Stacking of close-packed layers, with J₁, J₂, J₄, K and L

An infinite stack of close-packed layers has each layer in position A, B or C, unlike the one below. Let σᵢ = +1 if the step to layer i is A→B, B→C or C→A, and −1 otherwise. The energy is the sum over i of w = −J₁σᵢ₋₁σᵢ − J₂σᵢ₋₂σᵢ − J₄σᵢ₋₄σᵢ − Kσᵢ₋₃σᵢ₋₂σᵢ₋₁σᵢ − Lσᵢ₋₄σᵢ₋₃σᵢ₋₁σᵢ. Bound the least energy per layer, E₀, over all sequences, for (J₁, J₂, J₄, K, L) = (−1, 1, 1, −1, −2), (−2, 2, −1, −2, −1) and (2, −9, −7, 7, 7).

Call a layer h if its two neighbours have the same position, and c otherwise. Then σ changes sign exactly at the h layers, so the letters fix every term. A sequence is a walk v → v′ on 8 states, the last three symbols, and w(x) is the cost of appending x. For any function u, u(v′) − u(v) telescopes, so E₀ ≥ min [w + u(v′) − u(v)] over all steps. Any cycle's mean cost is an upper bound, and the best u reaches the minimum mean cycle.

For (−1, 1, 1, −1, −2), no step is cheaper than appending h to cch, so E₀ ≥ −1 − 1 − 1 − 1 − 2 = −6. Let fₖ(v) = min [w + fₖ₋₁(v′)], with f₀ = 0, be the least cost of k steps from v.

v | w(c) | w(h) | f₁ | f₂ | f₃ | f₄
ccc | 2 | −2 | −2 | −8 | −10 | −10
cch | 6 | −6 | −6 | −8 | −8 | −12
chc | 2 | −2 | −2 | −2 | −4 | −6
chh | 2 | −2 | −2 | −2 | −6 | −8
hcc | 0 | 0 | 0 | −6 | −8 | −10
hch | 0 | 0 | 0 | −2 | −2 | −6
hhc | −4 | 4 | −4 | −4 | −10 | −12
hhh | 0 | 0 | 0 | −4 | −4 | −10

Cutting the walk into free pieces of k steps gives E₀ ≥ min fₖ/k = −6, −4, −10/3, −3. Karp's algorithm finds the cycle (cchhh) = 10H, which gives E₀ ≤ −12/5, leaving gaps of 71%, 32%, 18%, 12%. Gaps are relative to the full range of the energy per layer, from the minimum to the maximum mean cycle, 76/15. Take u = min [fₖ + (12/5)k] over k = 0 to 4. Then no excess Δ = w + u(v′) − u(v) + 12/5 is negative:

v | u | Δ(c) | Δ(h)
ccc | −16/5 | 22/5 | 0
cch | −18/5 | 12 | 0
chc | 0 | 16/5 | 2/5
chh | 0 | 8/5 | 0
hcc | −6/5 | 2/5 | 0
hch | 0 | 12/5 | 12/5
hhc | −14/5 | 0 | 46/5
hhh | −2/5 | 0 | 12/5

Δ vanishes along hhh → hhc → hcc → cch → chh → hhh, which repeats (cchhh), the polytype 10H with layers ABCACACBAB, so E₀ = (J₁ − J₂ − J₄ + 3K + 3L)/5 = −12/5. No other cycle ties. A cheapest fault, …(cchhh) ccchhh (cchhh)…, pays 2/5 on hcc → ccc. Now vary K alone. As E₀ is concave, certificates at the crossings and limits (not shown) prove the whole table.

a ground state | E₀ | range
(cchh) = 12R | K − 1 | K ≤ −2
(cchhh) = 10H | (3K − 9)/5 | −2 ≤ K ≤ −3/4
(ccchhh) = 12H | (K − 6)/3 | −3/4 ≤ K ≤ 0
(ch) = 4H | −2 − K | K ≥ 0

For (−2, 2, −1, −2, −1), no step is cheaper than appending h to cch, so E₀ ≥ −2 − 2 + 1 − 2 − 1 = −6.

v | w(c) | w(h) | f₁ | f₂ | f₃ | f₄ | f₅
ccc | 4 | −4 | −4 | −10 | −14 | −14 | −16
cch | 6 | −6 | −6 | −10 | −10 | −12 | −14
chc | −2 | 2 | −2 | −4 | −8 | −12 | −16
chh | 4 | −4 | −4 | −4 | −6 | −8 | −12
hcc | 0 | 0 | 0 | −6 | −10 | −14 | −14
hch | 6 | −6 | −6 | −10 | −10 | −12 | −14
hhc | −2 | 2 | −2 | −4 | −8 | −12 | −16
hhh | 0 | 0 | 0 | −2 | −4 | −8 | −12

So E₀ ≥ min fₖ/k = −6, −5, −14/3, −7/2, −16/5. Karp's algorithm finds the cycle (ccchhh) = 12H, which gives E₀ ≤ −8/3, leaving gaps of 50%, 35%, 30%, 13%, 8.0%. Gaps are relative to the full range, 20/3. Take u = min [fₖ + (8/3)k] over k = 0 to 5. Then no excess Δ = w + u(v′) − u(v) + 8/3 is negative:

v | u | Δ(c) | Δ(h)
ccc | −6 | 20/3 | 0
cch | −14/3 | 32/3 | 0
chc | −8/3 | 0 | 8/3
chh | −4/3 | 16/3 | 0
hcc | −10/3 | 0 | 4/3
hch | −14/3 | 32/3 | 0
hhc | −8/3 | 0 | 8/3
hhh | 0 | 0 | 8/3

Δ vanishes along hhh → hhc → hcc → ccc → cch → chh → hhh, which repeats (ccchhh), the polytype 12H with layers ABCABABACBAB, so E₀ = (J₄ + K + 3L − J₂)/3 = −8/3. No other cycle ties. A cheapest fault, …(ccchhh) cchhh (ccchhh)…, pays 4/3 on hcc → cch. Now vary J₂ alone.

a ground state | E₀ | range
(ch) = 4H | 2 + J₂ | J₂ ≤ −4
(chhh) = 8H | −2 | −4 ≤ J₂ ≤ 0
(ccchhh) = 12H | (−6 − J₂)/3 | 0 ≤ J₂ ≤ 6
(h) = 2H | 2 − J₂ | J₂ ≥ 6

For (2, −9, −7, 7, 7), no step is cheaper than appending c to cch, so E₀ ≥ −2 − 9 − 7 − 7 − 7 = −32.

v | w(c) | w(h) | f₁ | f₂ | f₃ | f₄
ccc | 0 | 0 | 0 | −32 | −32 | −36
cch | −32 | 32 | −32 | −32 | −36 | −64
chc | 0 | 0 | 0 | −4 | −32 | −32
chh | −4 | 4 | −4 | −32 | −36 | −36
hcc | 0 | 0 | 0 | −32 | −32 | −36
hch | −4 | 4 | −4 | −4 | −28 | −36
hhc | 28 | −28 | −28 | −32 | −32 | −56
hhh | −4 | 4 | −4 | −32 | −36 | −36

So E₀ ≥ min fₖ/k = −32, −16, −12, −16. Karp's algorithm finds the cycle (cch) = 6H, which gives E₀ ≤ −32/3, leaving gaps of 86%, 22%, 5.4%, 22%. Gaps are relative to the full range, 74/3. Take u = min [fₖ + (32/3)k] over k = 0 to 4. Then no excess Δ = w + u(v′) − u(v) + 32/3 is negative:

v | u | Δ(c) | Δ(h)
ccc | −32/3 | 32/3 | 0
cch | −64/3 | 0 | 160/3
chc | 0 | 0 | 32/3
chh | −32/3 | 0 | 44/3
hcc | −32/3 | 32/3 | 0
hch | 0 | 20/3 | 4
hhc | −52/3 | 136/3 | 0
hhh | −32/3 | 0 | 44/3

Δ vanishes along cch → chc → hcc → cch, which repeats (cch), the polytype 6H with layers ABCACB, so E₀ = (J₂ + J₄ + K − J₁ − 3L)/3 = −32/3. No other cycle ties. A cheapest fault, …(cch) ccch (cch)…, pays 32/3 on hcc → ccc. Now vary J₄ alone.

a ground state | E₀ | range
(ccch) = 8H | J₄ − 1 | J₄ ≤ −11
(cch) = 6H | (J₄ − 25)/3 | −11 ≤ J₄ ≤ −1/2
(ch) = 4H | −9 − J₄ | J₄ ≥ −1/2